Four-photon Rabi model: can a converged truncation be trusted?

A doublet (σz = ±1, σ₊ = σ₋† = |↑⟩⟨↓|) couples to an untruncated oscillator a. In units of a's quantum,
H = a†a + 2.5σz + 0.004(a⁴ + a†⁴)(σ₊ + σ₋).
Among the states that H connects to |0,↓⟩ (no quanta), the lowest level seems to settle when a few are kept. Is that plateau the sector's ground energy?

Bounds are rounded outwards (lower ones down, upper ones up).

a⁴σ₊ annihilates |0,↓⟩, and a†⁴σ₊ and a†⁴σ₋ alternately generate |0,↓⟩, |4,↑⟩, |8,↓⟩, |12,↑⟩, |16,↓⟩, …. In this chain d(n) = ⟨n|H|n⟩ and β(n) = ⟨n−1|H|n⟩², counting sites from 0.
|8j,↓⟩: d(2j) = 8j − 2.5, β(2j) = 0.000016(8j)(8j−1)(8j−2)(8j−3).
|8j+4,↑⟩: d(2j+1) = (8j+4) + 2.5 = 8j + 6.5, β(2j+1) = 0.000016(8j+4)(8j+3)(8j+2)(8j+1).
Thus d = −2.5, 6.5, 5.5, 14.5, 13.5, 22.5, 21.5, 30.5, … and β = 0, 0.000384, 0.02688, 0.19008, 0.69888, 1.86048, 4.080384, 7.8624, ….

Cut after sites 1, 2, 3, 4, 6 and 8, the chain gives the upper bounds −2.50004266, −2.50004268, −2.50004268, −2.50004268, −2.50004268 and −2.50004268.

Further along, a flat wave of alternating sign has about this energy:
n | (d(n) + d(n+1))/2 | β(n+1) | β(n+2) | mean d minus both √β
2 | 10 | 0.19008 | 0.69888 | 8.73
4 | 18 | 1.86048 | 4.080384 | 14.6
10 | 42 | 52.128384 | 74.71872 | 26.1
20 | 82 | 740.928384 | 895.44576 | 24.9
40 | 162 | 11155.584384 | 12295.26144 | −54.5
100 | 402 | 419929.920384 | 436873.40928 | −907
200 | 802 | 6635879.040384 | 6769175.91168 | −4376

Far out, d grows as 8j and √β as 0.256j². Put the amplitudes 1, −1, … on the 2 sites from n = 2j, which have one link between them. The energy is (Σd − 2Σ√β)/2:
j | Σd | Σ√β ≥ | energy ≤
5 | 84 | 7.21 | 34.8
25 | 404 | 164.01 | 38.0
50 | 804 | 648.01 | −246.0
100 | 1604 | 2576.01 | −1774.0
500 | 8004 | 64080.01 | −60078.0
Its leading term is (0 − 2·0.256/2)j² ≈ −0.256j², which tends to −∞. So H has no lower bound in this sector, and −2.50004268 is not a ground-state energy.

Longer cuts give −2.50004268 after site 30, −79.14 after site 50 and −753 after site 100.